Classical Heisenberg spins on the checkerboard lattice, with J₁, J₂, J₃ and J₅

The infinite checkerboard lattice consists of the integer points (x, y) with x + y odd, with metric R² = x² + y². Only symmetries that also keep the grid of points with x and y both even count. Each site has a classical unit vector S in three dimensions, and H = Σ J Sᵢ·Sⱼ, counting each pair once, with couplings labelled by symmetry class.

class | R² | example | pairs per site
1 | 2 | (1,0) to (0,1) | 2
2 | 4 | (−1,0) to (1,0) | 1
3 | 8 | (−1,0) to (1,2) | 2
5 | 16 | (−3,0) to (1,0) | 1

Bound the ground-state energy per site, E₀, for (J₁, J₂, J₃, J₅) = (12, −10, 6, 11), (3, 1, 1, −1), (−6, −5, 4, 2) and (8, 4, 1, 1).

Decimal bounds are rounded outwards (lower ones down, upper ones up). The field that saturates the spins is rounded up, and gaps come from the printed bounds.

The Luttinger–Tisza method relaxes |S| = 1 on every site to ⟨|S|²⟩ = 1 on average. The energy is then a quadratic form in Fourier modes, so E₀ ≥ min λ(k), where λ is the lowest eigenvalue of Λ = ½ Σ J e^(ik·r), summed over the separations r from one sublattice to another. Here k·r = ux + vy, and the sublattices are those of (0,1) and (1,0). The nonzero upper entries are
Λ₁₁ = J₂ cos 2v + 2J₃ cos 2u cos 2v + J₅ cos 4v
Λ₁₂ = 2J₁ cos u cos v
Λ₂₂ = J₂ cos 2u + 2J₃ cos 2u cos 2v + J₅ cos 4u

Symmetric points of the zone, with some exact eigenvalues, are:
k₁ = (0°, 0°): J₂ + 2J₃ + J₅ − 2J₁, 2J₁ + J₂ + 2J₃ + J₅
k₂ = (90°, 0°): J₅ − J₂ − 2J₃, J₂ − 2J₃ + J₅
k₃ = (90°, 90°): 2J₃ + J₅ − J₂ (×2)

For (12, −10, 6, 11), in terms of each class's mean C = ⟨Sᵢ·Sⱼ⟩, the energy per site is E = 24C₁ − 10C₂ + 12C₃ + 11C₅ ≥ −57. A squared sum of the spins a, b, c, … of a cluster is never negative, and averaging it over the cluster's symmetry images constrains these means. Brackets give the classes of its pairs. Elaborate squares can do better than simple ones, but are listed only where they match the best bound from λ.
On the straight row a (−1,0), b (1,0), c (3,0) [ab, bc in class 2; ac in 5], L₁ = ⟨|a − b + c|²⟩ = 3 − 4C₂ + 2C₅ ≥ 0.
On the straight row a (0,−1), b (1,0), c (2,1) [ab, bc in 1; ac in 3], L₂ = ⟨|a + b + c|²⟩ = 3 + 4C₁ + 2C₃ ≥ 0. So E + 63/2 = (5/2)L₁ + 6L₂ + 6(1 + C₅) ≥ 0.
In floating point, λ = −11, −11, 33 at the symmetric points. The least found is −26.5588, at k = (35.6°, 35.6°). A grid of N steps along each reciprocal period misses at most B(2π/N)²/8, where B sums bounds on Λ's second derivatives in those phases. With B = 144, the grids N = 8, 64, 8192 (refined only where needed, in interval arithmetic) have the least λ = −24.8369, −26.5237, −26.5588, and so prove E₀ ≥ −36.0, −26.70, −26.5589, in 0.3 s.
Coplanar spins at azimuth k·r + φ on the site at r (one φ for each sublattice), with k = (35.6°, 35.6°), φ = (0°, 180°), all at polar angle 90° (as whenever none is given), have C = (−0.661133, 0.322266, 0.103855, −0.792290) and E ≤ −26.5587. So −26.5589 ≤ E₀ ≤ −26.5587. Relative to the size of the upper bound, the gaps were 115% (bonds), 19% (squares) and 0.00075% (Luttinger–Tisza, all from the grid and rounding). The lower bound used only ⟨|S|²⟩ = 1, so it holds for every mode. The uniform mode has eigenvalue 37, so at magnetization M, E ≥ −26.5589 + 63.5589M², and a field h ≥ 127.12, which adds −hM, saturates the spins.

For (3, 1, 1, −1), E = 6C₁ + C₂ + 2C₃ − C₅ ≥ −10.
On the square a (0,−1), b (−1,0), c (1,0), d (0,1) [ab, ac, bd, cd in 1; ad, bc in 2], ⟨|a + b + c + d|²⟩ = 4 + 8C₁ + 4C₂, so L₃ = 1 + 2C₁ + C₂ ≥ 0. So E + 5 = L₂ + L₃ + (1 − C₅) ≥ 0.
Here λ = −4, −4, 0 at the symmetric points. The least found is −4.1145, at k = (73.1°, 0°). With B = 17, the grids N = 8, 64, 8192 have the least λ = −4.0909, −4.1145, −4.11449, and so prove E₀ ≥ −5.5, −4.135, −4.1145. The eigenvector there would need |S|² = (0.67, 1.33) on the sublattices.
Coplanar spins with k = (67.5°, 0°), φ = (0°, 180°) have C = (−0.38268, 0.14645, −0.70711, 1/2) and E ≤ −4.0638. Noncoplanar spins, optimized in the 20-site cell with periods (4,0), (0,10) (directions not listed), have C = (−0.2405, −0.2987, −0.8467, 0.6545) and E ≤ −4.0896. So −4.1145 ≤ E₀ ≤ −4.0896. The gaps were 145% (bonds), 22% (squares) and 0.61% (Luttinger–Tisza).

For (−6, −5, 4, 2), E = −12C₁ − 5C₂ + 8C₃ + 2C₅ ≥ −27.
On the sites of L₂, L₄ = ⟨|a − b + c|²⟩ = 3 − 4C₁ + 2C₃ ≥ 0.
On a (−1,0), b (1,0), c (−2,1), d (0,1), e (1,2) [ac, ad, bd, de in 1; ab in 2; be, cd in a further class 2′, with R² = 4; ae in 3; bc, ce in a further class 4, with R² = 10], ⟨|b + c + d − 2a − e|²⟩ = 8 − 8C₁ − 4C₂ + 4C₃, so L₅ = 2 − 2C₁ − C₂ + C₃ ≥ 0.
On (−1,0), (3,0), (1,2) [ac, bc in 3; ab in 5], L₆ = ⟨|a + b + c|²⟩ = 3 + 4C₃ + 2C₅ ≥ 0. So E + 27/2 = (1/2)L₁ + (3/2)L₄ + 3L₅ + (1/2)L₆ ≥ 0.
Here λ = −7, −11, 15 at the symmetric points. The least found is −11.2124, at k = (54.2°, 0°). With B = 48, the grids N = 8, 64, 8192 have the least λ = −11.0253, −11.2111, −11.21236, and so prove E₀ ≥ −14.8, −11.269, −11.2124. The eigenvector there would need |S|² = (1.21, 0.79) on the sublattices.
Coplanar spins with k = (50.6°, 0°), φ = (0°, 0°) have C = (0.634731, 0.402883, −0.194234, 0.037727) and E ≤ −11.1096. Noncoplanar spins, optimized in the 28-site cell with periods (4,0), (0,14) (directions not listed), have C = (0.546838, 0.529797, −0.312228, 0.268854) and E ≤ −11.1711. So −11.2124 ≤ E₀ ≤ −11.1711. The gaps were 142% (bonds), 21% (squares) and 0.37% (Luttinger–Tisza).

For (8, 4, 1, 1), E = 16C₁ + 4C₂ + 2C₃ + C₅ ≥ −23.
On a (−1,0), b (3,0), c (0,1), d (2,1), e (1,2) [ac, bd, ce, de in 1; cd in 2′; ae, be in 3; ad, bc in 4; ab in 5], ⟨|a + b + c + d + e|²⟩ = 5 + 8C₁ + 4C₃ + 2C₅ + 2C₂′ + 4C₄ ≥ 0. On a (1,−2), b (−1,0), c (1,0), d (3,0), e (0,1), f (2,1) [be, ce, cf, df in 1; bc, cd in 2; ac, ef in 2′; ab, ad in 3; ae, af, bf, de in 4; bd in 5], ⟨|3c + e + f − a − b − d|²⟩ = 14 + 8C₁ − 12C₂ + 4C₃ + 2C₅ − 4C₂′ − 8C₄, so 7 + 4C₁ − 6C₂ + 2C₃ + C₅ − 2C₂′ − 4C₄ ≥ 0. Adding these two cancels C₂′ and C₄ and leaves 12 + 12C₁ − 6C₂ + 6C₃ + 3C₅ ≥ 0, or L₇ = 4 + 4C₁ − 2C₂ + 2C₃ + C₅ ≥ 0. So E + 10 = 6L₃ + L₇ ≥ 0.
Here λ = −9, −5, −1 at the symmetric points. The least found is −10, at k = (30°, 30°).
Coplanar spins with k = (30°, 30°), φ = (0°, 180°) have C = (−3/4, 1/2, 1/4, −1/2) and E = −10. So E₀ = −10. The gaps were 130% (bonds) and 0 (squares).